Inner projections for two particles in a two-dimensional trap, with van der Waals repulsion

Two particles in ℝ² have H = ½(p₁² + p₂² + r₁² + r₂²) + V in oscillator units, with V = 500/r⁶ at distance r. E is the lowest level with relative angular momentum 4 (as for bosons) and an unexcited centre of mass.

Bounds are rounded outwards (lower ones down, upper ones up). Gaps come from the printed numbers.

Write the state as f(r) times the free r⁴ exp(−r²/4). On f, H = 6 + K + V, and means ⟨…⟩ have the weight r⁹ exp(−r²/2). Here Krᵏ = k rᵏ − k(k + 8) rᵏ⁻², so Kr = −9/r + r and Kr² = −20 + 2r². Its levels are 0, 2, 4, … ⟨Krᵏ⟩ = 0 and ⟨r⟩ = μ = (315/128)√(π/2) ≈ 3.084328 give ⟨r⁻¹⟩ = (1/9)μ, ⟨r²⟩ = 10, ⟨r³⟩ = 11μ, ⟨r⁴⟩ = 120, ⟨r⁵⟩ = 143μ, ⟨r⁶⟩ = 1680, ⟨r⁷⟩ = 2145μ, ⟨r⁸⟩ = 26880, ⟨r⁹⟩ = 36465μ and ⟨r¹⁰⟩ = 483840.

Schwarz's inequality gives V ≥ |g⟩⟨g|/⟨g²/V⟩ for any g. Choosing g = (K − ε)f makes this weaker repulsion solvable: it lifts as many of K's levels above ε as the quadratic form G = ⟨fg⟩ + ⟨g²/V⟩ has negative directions. Try f = 1, with Kf = 0 and 1/V = r⁶/500:
⟨r⁶f²⟩ = ⟨r⁶⟩ = 1680.
So G = (84/25)ε² − ε, negative from 0 to 0.298. Hence E − 6 ≥ 0.297.

At ε = 0.793, one level must be lifted:
f = 1 − 0.67r + 0.031r²
g = 6.03/r − 1.413 − 0.13869r + 0.037417r²
⟨fg⟩ ≈ −0.3097066
⟨g²/V⟩ ≈ 0.3096800.
G ≈ −0.0000266 < 0, so E − 6 ≥ 0.793. Bazley's projection on 1, 2, 4, 8 and 16 of K's eigenfunctions gives 0.297, 0.593, 0.784, 0.7986 and 0.80094.

Building f from the first n of 1, r, r², …, with Rayleigh–Ritz in the same, encloses E − 6. Gaps are relative to V's shift of this level, about 0.801.
n | lower | upper | gap | time
2 | 0.750 | 0.842 | 11% | 8 ms
3 | 0.793 | 0.826 | 4.1% | 10 ms
4 | 0.793 | 0.806 | 1.6% | 10 ms
6 | 0.7995 | 0.8028 | 0.41% | 20 ms
8 | 0.80080 | 0.80126 | 0.057% | 30 ms
12 | 0.801061 | 0.801097 | 0.0045% | 60 ms
16 | 0.8010767 | 0.8010816 | 0.00061% | 0.10 s
24 | 0.80107909 | 0.80107933 | 3.0×10⁻⁵% | 0.24 s
So 6.80107909 ≤ E ≤ 6.80107933.